Building a superpotential for a Klapisch-type model potential, one function at a time

In the continuum in three dimensions, H = −½∇² + V(r) in atomic units, with V(r) = −(1 + 10e^(−4r) + 10r e^(−2r))/r. Bound the lowest level E with ℓ = 2 and with ℓ = 4 by factorizing H. Errors are relative to the binding energy.

Bounds are rounded outwards (lower ones down, upper ones up). Errors come from the printed numbers, unless stated otherwise.

For ℓ = 2 and any φ(r), let A = d/dr − 3/r + φ. On reduced radial functions H = ½A†A + L, where L = V + ½(φ′ + 6φ/r − φ²), so E ≥ inf L (Barta), as A†A ≥ 0. If the solution of Au = 0 has a finite norm and energy, it gives the upper bound ⟨L⟩. Maximizing inf L is a convex problem. Of 27 candidate terms, each step adds the one that does best and can be rounded and proved in interval arithmetic, with near ties going to the shorter formula. A few of the others, picked by rank, are compared with it, using unrounded and uncertified optima. The tables give each step's bounds, L at a few radii, and the time to round and prove the lower bound. Errors are measured from the middle of the node count's interval.

1. Alone, 1/√r leaves an error of 29%. Using 1/r instead would make it 1.5 times as large, and using e^(−0.5r) instead would make it 5.1 times as large. With φ = 1.3/√r, L = 3.575/r^(3/2) − 1.845/r − 10e^(−2r) − 10e^(−4r)/r ≥ −0.0729, tightest at r ≈ 8.5. Here u = r³ exp(−2.6√r).
2. Adding 1/(5 + r) removes 83% of the error. That gain would be 92% as large with r/(4 + r²), 38% with e^(−0.05r) and 20% with a constant. With φ = 4/√r − 13.6/(5 + r), L = 11/r^(3/2) − 9/r − 40.8/(r(5 + r)) + 54.4/(√r (5 + r)) − 85.68/(5 + r)² − 10e^(−2r) − 10e^(−4r)/r ≥ −0.0592, tightest at r ≈ 6.6 and 21. Here u = r³ (5 + r)^(13.6) exp(−8√r).
3. Adding r/(4 + r²) removes 85% of the error. That gain would be 87% as large with r e^(−0.2r), 70% with r/√(25 + r²) and 1.9% with 1/r. With φ = 3.06/√r − 6.5/(5 + r) − 1.991r/(4 + r²), L = 8.415/r^(3/2) − 5.6818/r − 19.5/(r(5 + r)) + 19.89/(√r (5 + r)) − 6.9685/(4 + r²) + 6.09246√r/(4 + r²) − 17.875/(5 + r)² − 12.9415r/((5 + r)(4 + r²)) + 0.0089595r²/(4 + r²)² − 10e^(−2r) − 10e^(−4r)/r ≥ −0.0569, tightest at r ≈ 5.6 and 12.

A validated node count gives −0.0564867 < E < −0.0564866.
step | lower | error | upper | error | L(3) | L(6.2) | L(9.7) | L(14) | L(20) | time
1 | −0.0729 | 29% | −0.0425 | 25% | 0.0482 | −0.0660 | −0.0719 | −0.0635 | −0.0523 | 10 ms
2 | −0.0592 | 4.8% | −0.0553 | 2.1% | −0.0206 | −0.0590 | −0.0581 | −0.0584 | −0.0591 | 30 ms
3 | −0.0569 | 0.73% | −0.056424 | 0.11% | −0.05278 | −0.05683 | −0.05681 | −0.05674 | −0.05512 | 60 ms

Refitting without one term multiplies the final unrounded error by 65 (1/√r), 9.6 (1/(5 + r)) and 6.8 (r/(4 + r²)). At step 3 the dual optimum (uncertified), the lowest-energy distribution that these terms can't rule out, puts probabilities 0.0065, 0.3052 and 0.6883 at r ≈ 1.839, 5.421 and 11.96. Its ⟨r⟩ ≈ 9.90 and ⟨V⟩ ≈ −0.119 compare with the true 10.2 and −0.118.

For ℓ = 4, L = V + ½(φ′ + 10φ/r − φ²).

1. Alone, 1/√r leaves an error of 11%. Using 1/r instead would make it 2.2 times as large, and using e^(−0.2r) instead would make it 10 times as large. With φ = 1/√r, L = 4.75/r^(3/2) − 1.5/r − 10e^(−2r) − 10e^(−4r)/r ≥ −0.0222, tightest at r ≈ 23. Here u = r⁵ exp(−2√r).
2. Adding 1/(5 + r) removes 91% of the error. That gain would be 97% as large with e^(−0.05r). With φ = 2.36/√r − 8.18/(5 + r), L = 11.21/r^(3/2) − 3.7848/r − 40.9/(r(5 + r)) + 19.3048/(√r (5 + r)) − 29.3662/(5 + r)² − 10e^(−2r) − 10e^(−4r)/r ≥ −0.0202, tightest at r ≈ 9.7 and 27. Here u = r⁵ (5 + r)^(8.18) exp(−4.72√r).
3. Adding r/√(10000 + r²) removes 94% of the error. That gain would be 99% as large with r e^(−0.05r). With φ = 1.88/√r − 5.966/(5 + r) + 0.0954r/√(10000 + r²), φ′ = −0.94/r^(3/2) + 5.966/(5 + r)² + 954/(10000 + r²)^(3/2) and L ≥ −0.020013, tightest at r ≈ 17 and 32.

A validated node count gives −0.020000028 < E < −0.020000027.
step | lower | error | upper | error | L(10) | L(19) | L(27) | L(36) | L(50) | time
1 | −0.0222 | 11% | −0.01904 | 4.8% | 0.0002 | −0.0216 | −0.0217 | −0.0197 | −0.0166 | 10 ms
2 | −0.0202 | 1.0% | −0.019987 | 0.065% | −0.02019 | −0.01999 | −0.02019 | −0.01994 | −0.01893 | 40 ms
3 | −0.020013 | 0.065% | −0.01999960 | 0.0021% | −0.019274 | −0.020011 | −0.020011 | −0.020012 | −0.020008 | 80 ms

At step 3 the dual optimum (uncertified), the lowest-energy distribution that these terms can't rule out, puts probabilities 0.351, 0.645 and 0.004 at r ≈ 17.3, 32.8 and 56.8. Its ⟨r⟩ ≈ 27.5 and ⟨V⟩ ≈ −0.0400 compare with the true 27.5 and −0.0400.

These factorizations alone put the excitation energy between 0.03641 and 0.03691.